Searching for the best lower bound from a fixed number of operators: one C–H σ bond and two lone pairs of dioxirane with its C–O3 bond stretched to 2.20 Å

Dioxirane (CH₂O₂, SMILES C1OO1, with its heavy atoms numbered from the left), with its C–O3 bond stretched from 1.36 to 2.20 Å. Bond lengths in Å: C–H5 1.08. We keep 6 electrons in 6 localized RHF/cc-pVDZ orbitals, and freeze the other 18. Filled in the mean field: 1 = σ(C–H5), 2 = p(O3), 3 = p′(O3). Empty: 4 = σ*(C–H5), 5 = outer p(O3), 6 = outer p′(O3). Outer orbitals lie beyond the valence shells.

Let a_p and b_p remove an up and a down electron from orbital p, and E_pq = a_p†a_q + b_p†b_q. Then H = Σ h_pq E_pq + ½ Σ (pq|rs) (E_pq E_rs − δ_qr E_ps) is defined by these rounded integrals, with h_pq = h_qp and (pq|rs) = (qp|rs) = (rs|pq). Any others are set to zero. That can drop small repulsion integrals, apart from their mean field, which we add to h. With that and the rounding, this H is only a model of the active space. Energies are in millihartree.
h11 = −2450, h22 = −2951, h33 = −2869, h44 = −1498, h55 = −1471, h66 = −1413, h12 = −10, h14 = −86, h15 = −8, h24 = −23, h25 = 535, h36 = 532, h45 = 25
(11|11) = 721, (11|22) = 229, (11|33) = 241, (11|44) = 646, (11|55) = 234, (11|66) = 214, (22|22) = 771, (22|33) = 656, (22|44) = 224, (22|55) = 648, (22|66) = 598, (33|33) = 688, (33|44) = 236, (33|55) = 563, (33|66) = 617, (44|44) = 638, (44|55) = 228, (44|66) = 210, (55|55) = 583, (55|66) = 533, (66|66) = 591
(14|14) = 152, (23|23) = 35, (25|25) = 156, (26|26) = 17, (35|35) = 15, (36|36) = 140, (56|56) = 27
(11|12) = −5, (11|14) = 17, (11|15) = −26, (11|24) = −9, (11|36) = −10, (11|45) = 12, (22|14) = 13, (22|15) = 10, (22|24) = 16, (22|25) = −208, (22|36) = −173, (22|45) = −10, (33|14) = 21, (33|15) = 7, (33|24) = 12, (33|25) = −169, (33|36) = −176, (33|45) = −8, (44|14) = −8, (44|15) = −22, (44|24) = −8, (44|36) = −10, (44|45) = 12, (55|14) = 9, (55|15) = 9, (55|24) = 12, (55|25) = −157, (55|36) = −137, (55|45) = −8, (66|14) = 12, (66|15) = 8, (66|24) = 11, (66|25) = −147, (66|36) = −147, (66|45) = −8
(14|45) = −10, (23|26) = −10, (23|35) = −10, (23|56) = 26, (24|25) = −7, (24|36) = −5, (25|36) = 115, (25|45) = 5, (26|35) = 16, (26|56) = −5, (35|56) = −5

E₀ is the lowest energy of this finite-basis H for 6 electrons with total spin 0. ⟨H⟩ is linear in the moments γ_pq = ⟨E_pq⟩ and Γ(pq|rs) = ⟨E_pq E_rs⟩ − δ_qr γ_ps, the spin-free one- and two-electron reduced density matrices (RDMs). As H is real, we can take the state to be real, with γ_pq = γ_qp and Γ(pq|rs) = Γ(rs|pq) = Γ(qp|sr). Minimizing ⟨H⟩ over all values of the moments that meet a chosen set of necessary conditions is a semidefinite program, and gives a lower bound (the variational 2-RDM method, or bootstrap).

Our operators are the excitations E_pq, the triplet excitations M_pq = √6 b_p†a_q, the singlet pairs S_pq = b_q a_p + b_p a_q, the triplet pairs T_pq = √6 a_q a_p, the hole pairs S† and T†, and c_p = √2 a_p and c†. The square roots only clear fractions. Averaging a state over all directions of its spin leaves γ and Γ unchanged, so we always do so, for trial states too. Then γ and Γ determine the averages of our operators' products. Normal ordering gives
⟨E_pq†E_rs⟩ = δ_pr γ_qs + Γ(qp|rs)
⟨M_pq†M_rs⟩ = 3δ_pr γ_qs − Γ(qp|rs) − 2Γ(qs|rp)
⟨T_pq†T_rs⟩ = Γ(pr|qs) − Γ(ps|qr)

The N-representability conditions that we impose are:
- Sum rules, two for the number of electrons and one for the total spin: Σ γ_pp = 6, Σ_r Γ(pq|rr) = 5γ_pq and Σ_r Γ(pr|rq) = −γ_pq.
- Box bounds: 0 ≤ γ_pp ≤ 2, 0 ≤ Γ(pp|qq) ≤ 4, and any other γ is within ±1 and Γ within ±2.
- ⟨A†A⟩ ≥ 0 for each single operator A above.
- The square O†O has ⟨O†O⟩ ≥ 0 for every real combination O of the operators in a chosen basis, so that their moment matrix ⟨A†B⟩ is positive semidefinite. It has a block for each type of operator, and the constant 1 counts as type E. Complete blocks give the P (S, T), Q (S†, T†) and G (E, M) conditions.

This H is small enough to diagonalize, so we do that first. To make a trial state, we take the main kets of the exact lowest state, and optimize and round their amplitudes. This trial state, which we don't normalize, gives an upper bound. In its kets, pq creates the singlet pair a_p†b_q† + a_q†b_p†, and pp creates a_p†b_p†.
ψ = 1000|11 22 33⟩ − 85|22 33 44⟩ − 58|11 33 55⟩ − 50|11 22 66⟩ − 31|11 25 36⟩ + 8|11 23 56⟩ − 7|11 33 66⟩ − 6|11 22 55⟩ + 6|11 55 66⟩ + 5|33 44 55⟩ + 4|11 25 33⟩ + 4|11 33 45⟩ + 4|22 44 66⟩ + 3|25 36 44⟩ + 2|11 24 36⟩ + 2|11 36 55⟩
Its energy is U ≈ −9970.507, and its correlation energy, counted from its first ket, is 45. The orbitals hold 1.99, 1.99, 1.99, 0.01, 0.01 and 0.01 electrons. By the gap we mean U minus the lower bound, and by a gain or loss a rise or fall of the lower bound. We also solve with complete blocks beforehand, and use that bound and E₀ to judge our progress and decide when to stop.

We start with these operators in the basis:
Complete blocks: S†, T†
The bound is then −10508.

We may add 6 operators, and want the smallest gap. We first choose them greedily. At each step we look for single operators or small groups that would rule out the current minimizer, and shortlist them, mainly by cheap estimates that use ψ. We try each candidate by solving again, and keep the one that raises the bound most per operator. Those that we show or work through are picked afterwards: the winner, and a sample that favours large gains and violations. Choices are made before rounding, and ties or very near ties are broken arbitrarily. Gains, losses and computed bounds follow from the rounded gaps, so a very small gain or loss shows as zero. Moments, matrix entries, weights and other diagnostics are each rounded from unrounded values, so they can disagree in the last digits, or show as zero when small. Numbers are computed in floating point unless they are called proved. Proved bounds are rounded outwards, and the windows between them come from the printed numbers. By the minimizer we mean the optimal moments, taken near their analytic centre if they aren't unique.

The dual solution is a certificate: it writes ⟨H⟩ as the bound plus nonnegative terms, such as weighted squares. A term's slack is its value in ψ, so the slacks add up to the gap and show where the bound, or ψ, falls short. In a tight certificate, an operator's square can therefore have a large weight only if the operator nearly annihilates ψ. A certificate's split into squares isn't unique, so squares that we quote in different places can come from different splits. If a square averages to −v at the minimizer, forcing it up to zero should raise the bound by about kv²/2, where k is its stiffness. A new operator often gains more than that, since it allows other squares too. One extra solve gives the stiffness of every square: 1/k = gᵀ(∇²Φ)⁻¹g, where g is the gradient of that average with respect to the independent moments, and Φ = −μ Σ log det is the interior-point solver's barrier, summed over the blocks and scalar inequalities, at the central path's point with μ = gap/200.

Step 1. The gap is 537. We try 12 candidates, and show 11.
(a) The minimizer has Γ(56|56) = −1.80 (0.00 in ψ; coefficient 27 in ⟨H⟩, counting every term with this moment), γ55 = 0.10, γ66 = 0.10, Γ(55|66) = 0.19 and Γ(56|65) = −0.10. For O = M56 − M65,
⟨O†O⟩ = [3γ66 − 2Γ(55|66) − Γ(56|65)] + [3γ55 − 2Γ(55|66) − Γ(56|65)] + 6Γ(56|56) = 0.02 + 0.02 − 10.80 = −10.76, against 0.1 in ψ.
Adding M56 and M65 would give the enlarged matrix the lowest eigenvalue −5.4, whose eigenvector's square has stiffness 10, which suggests a gain of 146. They gain 39.
(b) The minimizer has Γ(25|66) = 0.69 (0.00 in ψ; coefficient −294 in ⟨H⟩), Γ(26|65) = −0.58 (0.00 in ψ; coefficient −10 in ⟨H⟩), Γ(22|66) = 0.02 and Γ(26|62) = −0.02. For O = T26 − 0.9 T56,
⟨O†O⟩ = [Γ(22|66) − Γ(26|62)] + 0.81[Γ(55|66) − Γ(56|65)] − 1.8[Γ(25|66) − Γ(26|65)] = 0.04 + 0.23 − 2.29 = −2.02, against 0.03 in ψ.
Adding T26 and T56 would give eigenvalue −1.1 and stiffness 150, so we expect 91. They gain 84.
(c) The minimizer has Γ(45|66) = 1.89 (0.00 in ψ; coefficient −16 in ⟨H⟩), γ45 = −0.85 (0.00 in ψ; coefficient 50 in ⟨H⟩), γ44 = 0.24, Γ(44|66) = 0.10, Γ(46|64) = 0.10 and Γ(46|65) = −0.87. For O = M64 + M65,
⟨O†O⟩ = [3γ44 − 2Γ(44|66) − Γ(46|64)] + [3γ55 − 2Γ(55|66) − Γ(56|65)] + 2[3γ45 − 2Γ(45|66) − Γ(46|65)] = 0.42 + 0.02 − 10.92 = −10.48, against 0.1 in ψ.
Adding M64 and M65 would give eigenvalue −5.2 and stiffness 8.6, so we expect 116. They gain 45.
Gains from other candidates: E44 and E45 → 81; E44, E45 and E66 → 81; E56 and E65 → 39; M46, M56 and M65 → 76; M56, M64 and M65 → 84; S44 and S45 → 61; S55 and S66 → 39; T14 and T15 → 38.
We keep T26 and T56. Since T26 takes an electron from the nearly empty outer p′(O3), it nearly annihilates ψ, and its square averages to only 0.024 there. The new certificate has T26 in the square of T26 − 0.87 T56, with weight 61, and its cross terms with T26 supply −106 of the coefficient −294 of Γ(25|66) in ⟨H⟩.

Step 2. The gap is 453. We try 12 candidates, and show 9.
Terms with most slack, taking at most one from each block: the square of S24† + 0.79 S45† − 0.53 S22† − 0.52 S55† + … with weight 43 has 100; the square of T23† + 0.72 T35† + 0.38 T56† − 0.3 T26† + … with weight 124 has 93.
(a) The minimizer has Γ(44|45) = −1.35 (0.00 in ψ; coefficient 24 in ⟨H⟩), γ45 = −0.86 (0.00 in ψ; coefficient 50 in ⟨H⟩), γ44 = 0.19, γ55 = 0.07, Γ(44|44) = 0 and Γ(45|54) = −0.07. For O = E44 + E45,
⟨O†O⟩ = [γ44 + Γ(44|44)] + [γ55 + Γ(45|54)] + 2[γ45 + Γ(44|45)] = 0.19 + 0.00 − 4.42 = −4.23, against 0.04 in ψ.
Adding E44 and E45 would give eigenvalue −2.1 and stiffness 110, so we expect 243. They gain 96.
(b) The minimizer has Γ(36|45) = −0.94 (0.00 in ψ; coefficient 0 in ⟨H⟩), Γ(35|46) = 0.39 (0.00 in ψ; coefficient 0 in ⟨H⟩), Γ(33|44) = 0.36, Γ(34|43) = −0.13, Γ(55|66) = 0.13 and Γ(56|65) = −0.07. For O = T56 − 0.9 T34,
⟨O†O⟩ = [Γ(55|66) − Γ(56|65)] + 0.81[Γ(33|44) − Γ(34|43)] − 1.8[Γ(35|46) − Γ(36|45)] = 0.20 + 0.40 − 2.39 = −1.79, against 0.04 in ψ.
Adding T34 would give eigenvalue −1.0 and stiffness 21, so we expect 11. It gains 12.
(c) The minimizer has Γ(36|55) = 0.78 (0.00 in ψ; coefficient −274 in ⟨H⟩), Γ(35|56) = −0.39 (0.00 in ψ; coefficient −10 in ⟨H⟩), Γ(33|55) = 0 and Γ(35|53) = 0. For O = T35 + 0.9 T56,
⟨O†O⟩ = [Γ(33|55) − Γ(35|53)] + 0.81[Γ(55|66) − Γ(56|65)] + 1.8[Γ(35|56) − Γ(36|55)] = 0.00 + 0.16 − 2.11 = −1.95, against 0.04 in ψ.
Adding T35 would give eigenvalue −1.1 and stiffness 140, so we expect 85. It gains 80.
Gains from other candidates: M46, M56 and M65 → 76; M56, M64 and M65 → 84; M56 and M65 → 39; S55 and S66 → 39; T16 → 20; T46 → 42.
We keep T35, which takes a triplet pair from p′(O3) and outer p(O3). Since T35 takes an electron from the nearly empty outer p(O3), it nearly annihilates ψ, and its square averages to only 0.029 there. The new certificate has T35 in the square of T35 + 0.68 T56 − 0.29 T26, with weight 69, and its cross terms with T35 supply −94 of the coefficient −274 of Γ(36|55) in ⟨H⟩.

Step 3. The gap is 373. We try 12 candidates, and show 9.
The off-diagonal moments that lower the minimizer's energy most, relative to ψ, are Γ(25|33) = 0.49 (0.01 in ψ; coefficient −338 in ⟨H⟩), Γ(25|36) = −0.83 (−0.14 in ψ; coefficient 230 in ⟨H⟩) and Γ(22|36) = 0.45 (0.00 in ψ; coefficient −346 in ⟨H⟩).
The minimizer has Γ(44|45) = −1.35 (0.00 in ψ; coefficient 24 in ⟨H⟩), γ45 = −0.94 (0.00 in ψ; coefficient 50 in ⟨H⟩), γ44 = 0.16, γ55 = 0.07, Γ(44|44) = 0 and Γ(45|54) = −0.07. For O = E44 + E45,
⟨O†O⟩ = [γ44 + Γ(44|44)] + [γ55 + Γ(45|54)] + 2[γ45 + Γ(44|45)] = 0.16 + 0.00 − 4.58 = −4.42, against 0.04 in ψ.
Adding E44 and E45 would give eigenvalue −2.2 and stiffness 110, so we expect 266. They gain 95.
Other candidates:
add | lowest eigenvector of the enlarged matrix | eigenvalue −v | eigenvector's square in ψ | k | kv²/2 | gain
E44, E45, E66 | 0.7 E45 + 0.6 E44 − 0.4 E66 | −2.9 | 0.02 | 66 | 278 | 95
M46, M56, M65 | 0.6 M65 − 0.6 M56 − 0.5 M46 | −8.2 | 0.03 | 6.9 | 232 | 74
M56, M64, M65 | 0.6 M65 − 0.6 M56 + 0.5 M64 | −10 | <0.1 | 5.6 | 280 | 81
M56, M65 | 0.7 M65 − 0.7 M56 | −5.5 | 0.03 | 15 | 227 | 41
S55, S66 | 0.7 S55 + 0.7 S66 | −3.7 | 0.01 | 36 | 246 | 41
T23 | 0.7 T56 + 0.5 T35 − 0.5 T26 + 0.3 T23 | −0.43 | 0.35 | 330 | 31 | 36
T34 | 0.7 T35 + 0.7 T34 − 0.1 T56 + 0.03 T26 | −2.6 | 0.03 | 19 | 64 | 38
T46 | 0.7 T46 − 0.7 T56 + 0.2 T26 − 0.1 T35 | −2.7 | 0.01 | 18 | 66 | 38
We keep E44 and E45. The new certificate has E44 in the square of E45 + 0.52 E44, with weight 46, and its cross terms with E44 supply 48 of the coefficient 50 of γ45 in ⟨H⟩.

Step 4. The gap is 278.1. We try 24 candidates, and show 9.
(a) The minimizer has Γ(15|44) = 0.55 (0.00 in ψ; coefficient −44 in ⟨H⟩), γ44 = 0.18, γ55 = 0.09, Γ(15|51) = 0.02 and Γ(44|44) = 0. For O = E15 − 0.9 E44,
⟨O†O⟩ = [γ55 + Γ(15|51)] + 0.81[γ44 + Γ(44|44)] − 1.8Γ(15|44) = 0.11 + 0.15 − 0.99 = −0.73, against 0.023 in ψ.
Adding E15 would give eigenvalue −0.44 and stiffness 90, so we expect 8.7. It gains 11.2.
(b) The minimizer has Γ(25|36) = −0.85 (−0.14 in ψ; coefficient 230 in ⟨H⟩) and Γ(25|66) = 0.15 (0.00 in ψ; coefficient −294 in ⟨H⟩). For A = T56, B = T26 and C = T23,
⟨A†A⟩ = Γ(55|66) − Γ(56|65) = 0.17
⟨A†B⟩ = Γ(25|66) − Γ(26|65) = 0.07, ⟨B†B⟩ = Γ(22|66) − Γ(26|62) = 0.03
⟨A†C⟩ = Γ(25|36) − Γ(26|35) = −1.28, ⟨B†C⟩ = Γ(22|36) − Γ(23|62) = 0.60, ⟨C†C⟩ = Γ(22|33) − Γ(23|32) = 5.65
So O = A − 0.8B + 0.3C has ⟨O†O⟩ = −0.47, against 0.45 in ψ.
Adding T23 would give eigenvalue −0.35 and stiffness 300, so we expect 18. It gains 31.7.
(c) The minimizer has Γ(45|45) = −1.69 (0.00 in ψ; coefficient 0 in ⟨H⟩) and Γ(45|54) = −0.04. For O = E45 + E54,
⟨O†O⟩ = [γ55 + Γ(45|54)] + [γ44 + Γ(45|54)] + 2Γ(45|45) = 0.05 + 0.14 − 3.38 = −3.19, against 0.03 in ψ.
Adding E54 would give eigenvalue −1.6 and stiffness 4.6, so we expect 5.9. It gains 2.0. The new minimizer satisfies this square mainly by moving Γ(45|45) from −1.69 to 0.08.
Gains from other candidates: E14 → 4.7; E36 → 1.5; E51 → 2.0; E55 → 0.9; E66 → 0.3; T34 → 0.0.
We keep T23, which takes a triplet pair from p(O3) and p′(O3). The new certificate has T23 in the square of T56 − 0.67 T26 + 0.55 T35 + 0.2 T23, with weight 110, and its cross terms with T23 supply 45 of the coefficient 230 of Γ(25|36) in ⟨H⟩.

With 6 operators added, the bound is −10216.9 and the gap is 246.4.

Later choices can make earlier ones redundant, so we next try swaps. We take out each of the added operators in turn, try up to 20 likely others in its place, and list the best of them. For up to seven rounds we make the best swap, unless it gains very little. After the first round, a table may show only the best swap and a random sample of the others.

Swap 1. The gap is 246.4.
Off the diagonal, the energy is lowered most by Γ(25|36) = −0.62 (−0.14 in ψ; coefficient 230 in ⟨H⟩), Γ(25|55) = 0.19 (0.00 in ψ; coefficient −314 in ⟨H⟩), Γ(56|56) = −1.89 (0.00 in ψ; coefficient 27 in ⟨H⟩) and Γ(36|66) = 0.16 (0.00 in ψ; coefficient −294 in ⟨H⟩).
take out | gap without it | put in | gap then
E44 | 337 | E66 | 298.2
E45 | 337 | E54 | 292.3
T23 | 278.1 | E15 | 266.9
T26 | 383 | E25 | 268.6
T35 | 348 | E36 | 257.2
T56 | 452 | E25 | 404
These swaps would gain very little, if anything, so we stop.

A greedy search favours the blocks that it has already opened. So for each block that lacks more than 6 operators at the start, we also try filling it first, and using the others only once it stops gaining. In both stages we undo any last steps that gain little per operator. These are the operators picked, with the gap after each:
Block E first: E44 and E45 → 456; E25, E36, E55 and E63 → 169.7.
Block M first: M56, M64 and M65 → 453; M34 → 419; M26 → 361; M46 → 344.
Block S first: S44 and S45 → 476; S14, S24 and S25 → 400; S11 → 389.
Block T first: T26 and T56 → 453; T35 → 373; T46 → 335; T23 → 298.5; T16 → 287.2.
We also try a beam search, with a tighter shortlist. It extends each basis by only its most promising candidates, and keeps the best four such bases of each size, counting those with equal gaps as one. It picks these, with the gap after each: E44 and E45 → 456; E25 → 404; E36 → 290.9; E52 → 176.0; E63 → 145.0.

We can also work downwards, by completing blocks and then repeatedly dropping the new operators that the certificate needs least, until few enough are left:
blocks completed | new operators | gap with them all | left after pruning | gap
E | 37 | 4.59 | 1, E11, E25, E36, E44, E63 | 214.3
M | 36 | 89.0 | M35, M36, M56, M63, M65, M66 | 423
all | 121 | 0.321 | 1, E11, E25, E36, E44, E63 | 214.3
We also try completing block S or block T, but even that doesn't beat the greedy choice, so we don't prune them.

The best choice that we kept is E25, E36, E44, E45, E52 and E63, with a gap of 145.0 against the greedy 246.4. It has 2 operators in common with the greedy choice.

Completing every block, which gives all of P, Q and G, would leave a gap of 0.321. Adding the T1 and T2 conditions as well, ⟨O†O + OO†⟩ ≥ 0 for every cubic O, would leave 0.066.

The sum-of-squares certificate for the conditions that we chose, rounded to rational numbers and verified in exact arithmetic, proves E₀ ≥ −10115.6. These are some of its main squares:
weight | operator | slack
197 | E25 + 0.95 E36 + 0.54 E44 + 0.25 E52 + … | 13
189 | S23† − 0.11 S26† + 0.11 S56† − 0.06 S35† + … | 1
176 | S11† + 0.22 S44† − 0.09 S15† + … | 12
109 | S33† − 0.17 S36† + 0.13 S66† + 0.08 S22† + … | 3
98 | S22† − 0.27 S25† + 0.14 S55† + 0.05 S24† + … | 3
68 | T35† + 0.83 T26† + 0.05 T16† − 0.03 T56† + … | 1
To see why S23† and S56† go together, note that S23†|11 25 36⟩ = S56†|11 22 33⟩ and S23†|11 23 56⟩ = −2 S56†|11 22 33⟩. In ψ, |11 25 36⟩, |11 23 56⟩ and |11 22 33⟩ have amplitudes −31, 8 and 1000, so they cancel in S23† + 0.047 S56†. Its square averages to 0.000048 in ψ, against 0.0044 for S23† alone.
Note that S22†|11 33 55⟩ = S55†|11 22 33⟩. These kets have amplitudes −58 and 1000 in ψ, so they cancel in S22† + 0.058 S55†. Its square averages to 0.00039 in ψ, against 0.014 for S22† alone.

With the trial state, we have proved −10115.6 ≤ E₀ ≤ −9970.5, a window of 145.1, or 3.2 times ψ's correlation energy. Our earlier diagonalization gave E₀ ≈ −9970.54, so the lower bound is off by 145.06 and the upper by 0.04.